A Delsarte–Yudin test of the axes through a Reed–Solomon code of length 6 and dimension 3 over GF(5) as a ground state of 1/r⁴ on ℝP²³

N = 125 undirected axes in ℝ²⁴ act as classical particles. Two at an angle θ have the distance r = sin θ. The energy E sums 1/r⁴ over all 7750 pairs, and E₀ is its minimum. The candidate is the axes through the values of all polynomials of degree below 3 over GF(5) at 5 fixed points, followed by the coefficient of degree 2, with each symbol replaced by a vertex of a regular simplex in ℝ⁴ centred at 0 and the whole vector normalized.

Bounds are rounded outwards (lower ones down, upper ones up). Unlike other decimals, differences from a bound (also as percentages) use its printed value, and shares of the slack are rounded so that they add up.

Words that differ in w places have the inner product 1 − (5/24)w. Any 3 symbols determine a word, so inclusion–exclusion counts its partners as 60 at w = 4, 24 at w = 5, 40 at w = 6. For axes these inner products are squared.

With t = cos²θ, a pair has f(t) = 1/(1 − t)². The zonal polynomials of ℝP²³ are P₁ = (24t − 1)/23, P₂ = (728t² − 156t + 3)/575, P₃ = (1792t³ − 840t² + 84t − 1)/1035, P₄ = (78336t⁴ − 60928t³ + 13440t² − 840t + 7)/30015, P₅ = (1323008t⁵ − 1488384t⁴ + 548352t³ − 76160t² + 3360t − 21)/310155, … Decimals are calculated from unrounded values, and then rounded.
t | partners n | f | P₁ | P₂ | P₃ | P₄ | P₅
1/576 | 24 | 331776/330625 | −1/24 | 197/41472 | −5561/6718464 | 0.00018597 | −4.9631×10⁻⁵
1/36 | 60 | 1296/1225 | −1/69 | −5/3726 | 211/301806 | −13/54027 | 7.8853×10⁻⁵
1/16 | 40 | 256/225 | 1/46 | −5/736 | 1/736 | −19/85376 | 67/5293312
So E/N = ½ Σ n f = 66.5361. The candidate's structure factors S_k = 1 + Σ n P_k are S₁ = 0, S₂ = 30275/39744, S₃ = 1.0764, S₄ = 0.98112, S₅ = 1.0040, so it's a 1-design. Any configuration's S_k are sums of squares, and for h = Σ c_k P_k,
2E/N = 125c₀ − h(1) + Σ n (f − h) + Σ_(k≥1) c_k S_k.
A bound needs h ≤ f and c₁, c₂, … ≥ 0.

Interpolating f at its own 1/576, 1/576, 1/36, 1/36, 1/16, 1/16 gives Newton coefficients 331776/330625, 2.01045, 3.12954, 4.31093, 5.80623, 7.48176, and h = 1.1026 + 2.84864 P₁ + 5.07334 P₂ + 6.50188 P₃ + 5.10134 P₄ + 1.75396 P₅. It proves E₀/N ≥ 57.721, and misses the candidate by (c₂S₂ + c₃S₃ + c₄S₄ + c₅S₅)/2 ≈ 8.8.

With S₁ = 0 the 124 partners have the mean t = 101/2976, so Jensen's inequality suggests a tangent nearby. At t = 1/29, f = 841/784 and f′ = 24389/10976, so the tangent is h = 286781/263424 + (560947/263424) P₁. The slack f − h = (841/10976)(t − 1/29)²(43 − 29t)/(1 − t)² is nonnegative on [0, 1). Hence E₀/N ≥ (125c₀ − h(1))/2 = (125 × 286781/263424 − 2523/784)/2, and
66.432 ≤ E₀/N ≤ 66.537.

These bounds differ by 0.105, which is 5.7% of the 1.83 saved over random positions. Of the slack, 41.1% comes from t = 1/576, 4.4% from t = 1/36 and 54.5% from t = 1/16. The candidate is not a ground state: numerical descent reaches a verified E/N ≤ 66.492, which is below the candidate's E/N by 0.0441, or 42% of the gap. So 66.432 ≤ E₀/N ≤ 66.492.